The Jordan–Wigner solution of the XY model in a field on an open chain of four sites

Each site has a spin ½ with Pauli matrices X, Y, Z, and a string is a product of these. Enclose the lowest eigenvalue E₀ of
  (a) H = −3X₁X₂ − X₂X₃ − 3X₃X₄ − 2Y₁Y₂ − Y₂Y₃ − 2Y₃Y₄ − 3Z₁ − Z₂ − Z₃ − 3Z₄
  (b) H = X₁X₂ + 2X₂X₃ + X₃X₄ + 2Y₁Y₂ + 2Y₂Y₃ + 2Y₃Y₄ − 3Z₁ − Z₂ − Z₃ − 3Z₄
  (c) H = 2X₁X₂ − 2X₂X₃ + 2X₃X₄ − 3Y₁Y₂ − 3Y₂Y₃ − 3Y₃Y₄ − Z₁ − 2Z₂ − Z₃ − 2Z₄
  (d) H = X₁X₂ + X₂X₃ + X₃X₄ − Y₁Y₂ − Y₂Y₃ − Y₃Y₄ − Z₁ − Z₂ − Z₃ − Z₄

Bounds, including intermediate ones, are rounded outwards (lower ones down, upper ones up). Percentages come from the rounded numbers as printed.

(a) Let aⱼ = Z₁⋯Zⱼ₋₁Xⱼ and bⱼ = Z₁⋯Zⱼ₋₁Yⱼ, which all anticommute and square to 1. Then X₁X₂ = ia₂b₁, X₂X₃ = ia₃b₂, X₃X₄ = ia₄b₃, Y₁Y₂ = ia₁b₂, Y₂Y₃ = ia₂b₃, Y₃Y₄ = ia₃b₄, Z₁ = −ia₁b₁, Z₂ = −ia₂b₂, Z₃ = −ia₃b₃, Z₄ = −ia₄b₄. So H = Σ Mⱼₖ iaⱼbₖ. Rotating the a's and the b's separately makes M diagonal, so the levels are Σ ±ε over its singular values ε.

Here M = [[3, −2, 0, 0], [−3, 1, −1, 0], [0, −1, 1, −2], [0, 0, −3, 3]] and MMᵀ = [[13, −11, 2, 0], [−11, 11, −2, 3], [2, −2, 6, −9], [0, 3, −9, 18]], with characteristic polynomial x⁴ − 48x³ + 608x² − 961x = x(x³ − 48x² + 608x − 961). Its roots x = ε² give
  1.35 < ε < 1.36, where x³ − 48x² + 608x − 961 goes from about −6.3 to 5.7
  4.47 < ε < 4.48, where it goes from about 1.1 to −8.8
  5.11 < ε < 5.12, where it goes from about −8.9 to 6.4
  ε² = 0, so ε = 0
The lowest level is at least −1.36 − 4.48 − 5.12 = −10.96 and at most −10.930.

So −10.960 ≤ E₀ ≤ −10.930, and a zero mode makes it degenerate. The term-by-term bound, −20, is 82% deeper than this lower bound.

(b) Here M = [[3, 2, 0, 0], [1, 1, 2, 0], [0, 2, 1, 2], [0, 0, 1, 3]] and MMᵀ = [[13, 5, 4, 0], [5, 6, 4, 2], [4, 4, 9, 7], [0, 2, 7, 10]], with characteristic polynomial x⁴ − 38x³ + 419x² − 1346x + 1225. Its roots x = ε² give
  1.25 < ε < 1.26, where it goes from about 5.8 to −1.5
  1.71 < ε < 1.72, where it goes from about −5.2 to 2.8
  3.54 < ε < 3.55, where it goes from about 36 to −26
  4.57 < ε < 4.58, where it goes from about −38 to 230
The lowest level is at least −1.26 − 1.72 − 3.55 − 4.58 = −11.11 and at most −11.070.

So −11.110 ≤ E₀ ≤ −11.070, and the gap 2ε to the next level is at least 2.5. The term-by-term bound, −18, is 62% deeper than this lower bound.

(c) Here M = [[1, −3, 0, 0], [2, 2, −3, 0], [0, −2, 1, −3], [0, 0, 2, 2]] and MMᵀ = [[10, −4, 6, 0], [−4, 17, −7, −6], [6, −7, 14, −4], [0, −6, −4, 8]], with characteristic polynomial x⁴ − 49x³ + 723x² − 3334x + 2704. Its roots x = ε² give
  1.01 < ε < 1.02, where it goes from about 4.4 to −36
  2.56 < ε < 2.57, where it goes from about −41 to 8.3
  3.93 < ε < 3.94, where it goes from about 52 to −54
  5.08 < ε < 5.09, where it goes from about −450 to 51
The lowest level is at least −1.02 − 2.57 − 3.94 − 5.09 = −12.62 and at most −12.580.

So −12.620 ≤ E₀ ≤ −12.580, and the gap 2ε to the next level is at least 2.02. The term-by-term bound, −21, is 66% deeper than this lower bound.

(d) Here M = [[1, −1, 0, 0], [1, 1, −1, 0], [0, 1, 1, −1], [0, 0, 1, 1]] and MMᵀ = [[2, 0, −1, 0], [0, 3, 0, −1], [−1, 0, 3, 0], [0, −1, 0, 2]], with characteristic polynomial x⁴ − 10x³ + 35x² − 50x + 25 = (x² − 5x + 5)². Its roots x = ε² give
  ε² = 5/2 − √5/2, so 1.175 < ε < 1.176, twice
  ε² = 5/2 + √5/2, so 1.902 < ε < 1.903, twice
The lowest level is at least −1.176 − 1.176 − 1.903 − 1.903 = −6.158 and at most −6.154.

So −6.158 ≤ E₀ ≤ −6.154, and the gap 2ε to the next level is at least 2.35. The term-by-term bound, −10, is 62% deeper than this lower bound.